A ring of 19 squares around 2/5 of a flux quantum

· A · · · ·
· B C D E ·
F G ○ H I ·
J ○ ○ ○ K ·
L M N O P Q
· · · R S ·

A flux f = 2/5 threads the hole ○, and the lettered unit squares are field-free, with Neumann walls. Bound the lowest eigenvalue λ₁ of the continuum magnetic Laplacian.

Bounds, including those on the difference between two levels, are rounded outwards (lower ones down, upper ones up). Gaps and that difference come from the printed bounds.

For an upper bound, let ψ have constant modulus, and let its phase change only across the strips from the hole to the outside: C, J, K, M and N of length 1; DH, FG, HI and OR of length 2; ABG of length 3. They cross at right angles in G and H, and add like resistors, to Σ1/length = 22/3, so λ₁ ≤ (4π/5)²/(19×22/3) ≤ 0.0454.

From below, split ψ into its means on the squares and a remainder, which costs at least π². That gives 1/λ₁ ≤ 1/a + 1/π², where a is the lowest level of the squares' graph Laplacian, with the phase 4π/5 on LM. Less 0.0249, that matrix has these Gaussian pivots:

square | neighbours | diagonal | pivot
A | B | 0.9751 | 0.975
B | A C G | 2.9751 | 1.950
C | B D | 1.9751 | 1.462
D | C E H | 2.9751 | 2.291
E | D I | 1.9751 | 1.539
F | G J | 1.9751 | 1.975
G | B F | 1.9751 | 0.707
H | D I | 1.9751 | 1.360
I | E H K | 2.9751 | 1.047
J | F L | 1.9751 | 1.051
K | I P | 1.9751 | 0.983
L | J M | 1.9751 | 0.987
M | L N | 1.9751 | 0.962
N | M O | 1.9751 | 0.936
O | N P R | 2.9751 | 1.907
P | K O Q S | 3.9751 | 2.472
Q | P | 0.9751 | 0.571
R | O S | 1.9751 | 1.318
S | P R | 1.9751 | 0.00078

All 19 are positive, so a > 0.0249 and λ₁ ≥ 0.0248. On Crouzeix–Raviart triangles of diameter h:

h | edges | Liu's bound | linear Ritz | gap/Ritz | time
1 | 131 | 0.0283 | 0.0362 | 22% | 30 ms
1/2 | 490 | 0.0301 | 0.0333 | 9.6% | 50 ms
1/4 | 1892 | 0.0309 | 0.0323 | 4.3% | 70 ms
1/8 | 7432 | 0.03134 | 0.03185 | 1.6% | 0.2 s

Given Liu's bound on a higher level, Lehmann–Goerisch with quartic elements encloses two.

f | graph bound | given | λ₁ | λ₂ | strips' bound
1/10 | 0.00161 | λ₃ ≥ 0.246 | 0.002050 to 0.002051 | 0.1534 to 0.1535 | 3π²/10450 ≤ 0.00284
1/5 | 0.00646 | λ₃ ≥ 0.279 | 0.008163 to 0.008164 | 0.1265 to 0.1266 | 6π²/5225 ≤ 0.0114
3/10 | 0.0143 | λ₃ ≥ 0.314 | 0.01819 to 0.01820 | 0.09961 to 0.09963 | 27π²/10450 ≤ 0.0256
2/5 | 0.0248 | λ₃ ≥ 0.346 | 0.03158 to 0.03159 | 0.07560 to 0.07561 | 24π²/5225 ≤ 0.0454
9/20 | 0.0302 | λ₃ ≥ 0.358 | 0.03864 to 0.03865 | 0.06584 to 0.06586 | 243π²/41800 ≤ 0.0574
1/2 | 0.0331 | λ₃ ≥ 0.362 | 0.04259 to 0.04260 | 0.06099 to 0.06101 | 3π²/418 ≤ 0.0709

At f = 1/2 they avoid crossing by 0.0183 to 0.0185, and the lower quartic state has these probabilities, in percent and uncertified:

  · 3.9   ·   ·   ·   ·
  · 3.3 5.2 7.4 8.3   ·
0.8 1.8   ○ 8.0 8.5   ·
0.1   ○   ○   ○ 8.5   ·
0.3 1.4 3.8 6.5 8.1 8.8
  ·   ·   · 7.3 8.0   ·